Lowest level of a nonomino with repulsive, hard and free walls

A · · ·
B C D E
F G H I

In the union of these 9 unit squares, a particle has the energy ∫|∇ψ|² + ∮αψ², so that ∂ψ/∂n + αψ = 0 on the boundary. Here α = 0 (free, or Neumann) along the top of CDE; α = ∞ (hard, ψ = 0) along the bottom of FGHI and the top of A; and α = 3 on every other wall. Bound the lowest eigenvalue λ, in the continuum. Also bound s = ∫ψ² over the walls with α = 3, for the normalized ground state.

Bounds are rounded outwards (lower ones down, upper ones up). Gaps and the bounds on s come from the printed numbers.

Along a straight run of squares, the energy per unit probability is at least the lowest level of an interval with the same length and end coefficients.

direction | runs | length | α at the ends | level ≥
along x | A | 1 | 3, 3 | 3.906
along x | BCDE, FGHI | 4 | 3, 3 | 0.455
along y | ABF | 3 | ∞, ∞ | 1.096
along y | CG, DH, EI | 2 | 0, ∞ | 0.616

No square's two runs are cheaper than C's, so slicing gives λ ≥ 1.071.

From above, try a piecewise bilinear ψ with these corner values:

 0  0  ·  ·  ·
 2  6 20 18  5
 2  9 14 13  4
 0  0  0  0  0

Summed over A to I, ∫|∇ψ|² = (136 + 204 + 636 + 196 + 796 + 304 + 856 + 1096 + 636)/6 = 810 and ∫ψ² = (208 + 912 + 5700 + 9604 + 3994 + 412 + 1612 + 2188 + 948)/36 = 1421/2. The integral of ψ² is 133/3 where α = 3. So λ ≤ 1886/1421 ≤ 1.328.

Hersch's method gives each shared edge its own number p, and adds p∫ψ² over that edge to the energy on one side and −p∫ψ² on the other, which changes nothing in total. Each square then separates into intervals with these Robin coefficients at their ends (α at walls), and λ is at least the lowest square's level. The table gives each interval's two coefficients and its ground state, with rounded constants and coordinates measured within the square, and adds up the exact levels, each rounded down.

square | x ends: ground state | y ends: ground state | level ≥
A | (3, 3): sin(1.98x + 0.58) | (−1.78, ∞): sinh(1.65(1−y)) | 3.906 − 2.738 = 1.168
B | (3, −1.03): sinh(0.829x + 0.28) | (0.67, 1.78): cos(1.37y − 0.45) | −0.688 + 1.876 = 1.188
C | (1.03, −0.12): cos(0.773x − 0.93) | (0.71, 0): cos(0.755(1−y)) | 0.597 + 0.569 = 1.166
D | (0.12, 0.49): cos(0.743x − 0.16) | (0.79, 0): cos(0.787(1−y)) | 0.552 + 0.619 = 1.171
E | (−0.49, 3): sin(0.746(1−x) + 0.24) | (0.78, 0): cos(0.783(1−y)) | 0.556 + 0.613 = 1.169
F | (3, −0.63): sin(0.516x + 0.17) | (∞, −0.67): sin(0.963y) | 0.266 + 0.927 = 1.193
G | (0.63, −0.13): cos(0.598x − 0.81) | (∞, −0.71): sin(0.906y) | 0.357 + 0.821 = 1.178
H | (0.13, 0.5): cos(0.755x − 0.17) | (∞, −0.79): sin(0.777y) | 0.570 + 0.604 = 1.174
I | (−0.5, 3): sin(0.732(1−x) + 0.24) | (∞, −0.78): sin(0.795y) | 0.536 + 0.631 = 1.167

Hence λ ≥ 1.166, set by C. Subdividing tightens this. Each row below uses the optimal p on its grid for the lower bound, and Rayleigh–Ritz with piecewise biquadratic functions for the upper one. Graded parts grow as 1:3:5:… from both ends.

parts per side | numbers p | functions | lower | upper | gap/upper | time
1 | 11 | 39 | 1.172 | 1.212 | 3.3% | 6 ms
2 equal | 58 | 151 | 1.183 | 1.204 | 1.7% | 10 ms
4 graded | 260 | 591 | 1.1933 | 1.1990 | 0.48% | 30 ms
8 graded | 1096 | 2335 | 1.1966 | 1.1982 | 0.13% | 90 ms
16 graded | 4496 | 9279 | 1.19766 | 1.19805 | 0.033% | 0.4 s

If α = 3 is changed to β, the old ground state shows that the new level is at most 1.19805 + (β − 3)s.

β | lower | upper | hence
1.5 | 1.0911 | 1.0916 | s ≤ 0.0713
2.7 | 1.1829 | 1.1836 | s ≤ 0.0505
3.3 | 1.2098 | 1.2107 | s ≥ 0.0391
4.5 | 1.2464 | 1.2474 | s ≥ 0.0322

The best biquadratic trial state has s = 0.0449, with 64.0% along the right of EI, 22.2% along the left of ABF and 13.8% along the right of A.